Nine impenetrable particles of unequal masses

Point particles of masses 1, 2, 2, 1, 3, 1, 1, 3 and 3 keep that order in a hard box of length 1. H = −Σ(1/mᵢ)∂ᵢ², and ψ vanishes at every contact, so this is a billiard in a 9-simplex. Bound its ground energy E, in units of π².

Bounds are rounded outwards (lower ones down, upper ones up). Percentages come from the printed bounds.

Equal masses m are free fermions with E = 285/m, and adding mass lowers E, so 95 ≤ E ≤ 285.

Let s₀, …, s₉ be the gaps. Their product φ is positive, and its local energy Hφ/φ, whose minimum is a lower bound (Barta), is 2/(s₀s₁) + 1/(s₁s₂) + 1/(s₂s₃) + 2/(s₃s₄) + 2/(3s₄s₅) + 2/(s₅s₆) + 2/(s₆s₇) + 2/(3s₇s₈) + 2/(3s₈s₉). Apply AM–GM with the weights (8, 4, 4, 7, 3, 6, 6, 3, 5)/46. The resulting monomial is least at s = (8, 12, 8, 11, 10, 9, 12, 9, 8, 5)/92, so π²E ≥ 8×46³/(5⁵·6¹²·7⁷·8⁴⁰·9²⁴·10¹⁰·11¹¹·12²⁴·15⁵)^(1/46), or E ≥ 111.9.

Dropping the kinetic energy of every (k + 1)-th particle turns it into a wall that may stand anywhere. A block between walls costs e/length², and by Hölder the blocks together cost at least (Σ∛e)³. Unequal blocks are triangles and tetrahedra, certified by finite elements. Their e and all cube roots are rounded down.

k | frozen particles | blocks' masses and e | cost
1 | 1, 3, 5, 7, 9 | (2) 1/2; (1) 1; (1) 1; (3) 1/3 | (0.793 + 1 + 1 + 0.693)³ ≥ 42.36
1 | 2, 4, 6, 8 | (1) 1; (2) 1/2; (3) 1/3; (1) 1; (3) 1/3 | (1 + 0.793 + 0.693 + 1 + 0.693)³ ≥ 72.98
2 | 1, 4, 7 | (2, 2) 5/2; (3, 1) 3.111; (3, 3) 5/3 | (1.357 + 1.459 + 1.185)³ ≥ 64.04
2 | 2, 5, 8 | (1) 1; (2, 1) 3.643; (1, 1) 5; (3) 1/3 | (1 + 1.538 + 1.709 + 0.693)³ ≥ 120.5
2 | 3, 6, 9 | (1, 2) 3.643; (1, 3) 3.111; (1, 3) 3.111 | (1.538 + 1.459 + 1.459)³ ≥ 88.47
3 | 1, 5, 9 | (2, 2, 1) 9.163; (1, 1, 3) 10.12 | (2.092 + 2.163)³ ≥ 77.03
3 | 2, 6 | (1) 1; (2, 1, 3) 7.924; (1, 3, 3) 7.330 | (1 + 1.993 + 1.942)³ ≥ 120.1
3 | 3, 7 | (1, 2) 3.643; (1, 3, 1) 10.83; (3, 3) 5/3 | (1.538 + 2.212 + 1.185)³ ≥ 120.1
3 | 4, 8 | (1, 2, 2) 9.163; (3, 1, 1) 10.12; (3) 1/3 | (2.092 + 2.163 + 0.693)³ ≥ 121.1

Each particle moves in k of its k + 1 rows, so E ≥ 42.36 + 72.98 ≥ 115.3, E ≥ (64.04 + 120.5 + 88.47)/2 ≥ 136.5 and E ≥ (77.03 + 120.1 + 120.1 + 121.1)/3 ≥ 146.1. From above, try Πsᵃ, with a power a for each gap.

gap | adjacent Σ1/m | a | Σ(1/m)/(2a − 1) | mean s
s₀ | 1 | 5/4 | 2/3 | 3.5/38 = 0.092
s₁ | 1 + 1/2 = 3/2 | 3/2 | 3/4 | 4/38 = 0.105
s₂ | 1/2 + 1/2 = 1 | 5/4 | 2/3 | 3.5/38 = 0.092
s₃ | 1/2 + 1 = 3/2 | 3/2 | 3/4 | 4/38 = 0.105
s₄ | 1 + 1/3 = 4/3 | 3/2 | 2/3 | 4/38 = 0.105
s₅ | 1/3 + 1 = 4/3 | 3/2 | 2/3 | 4/38 = 0.105
s₆ | 1 + 1 = 2 | 7/4 | 4/5 | 4.5/38 = 0.118
s₇ | 1 + 1/3 = 4/3 | 3/2 | 2/3 | 4/38 = 0.105
s₈ | 1/3 + 1/3 = 2/3 | 5/4 | 4/9 | 3.5/38 = 0.092
s₉ | 1/3 | 1 | 1/3 | 3/38 = 0.079

With Σ(2a + 1) = 38 and the fourth column's sum, Dirichlet's integral gives π²E ≤ 37×36×(577/90)/4. A polynomial factor improves on it:

degree | terms | E ≤ | excess over 146.1 | time
0 | 1 | 216.4 | 48% | 10 ms
1 | 10 | 213.5 | 46% | 10 ms
2 | 55 | 197.3 | 35% | 20 ms
3 | 220 | 192.9 | 32% | 0.1 s

So 146.1 ≤ E ≤ 192.9, where the lower bound is that of k = 3. The last trial state has the mean gaps (0.094, 0.109, 0.096, 0.110, 0.106, 0.106, 0.121, 0.105, 0.084, 0.069).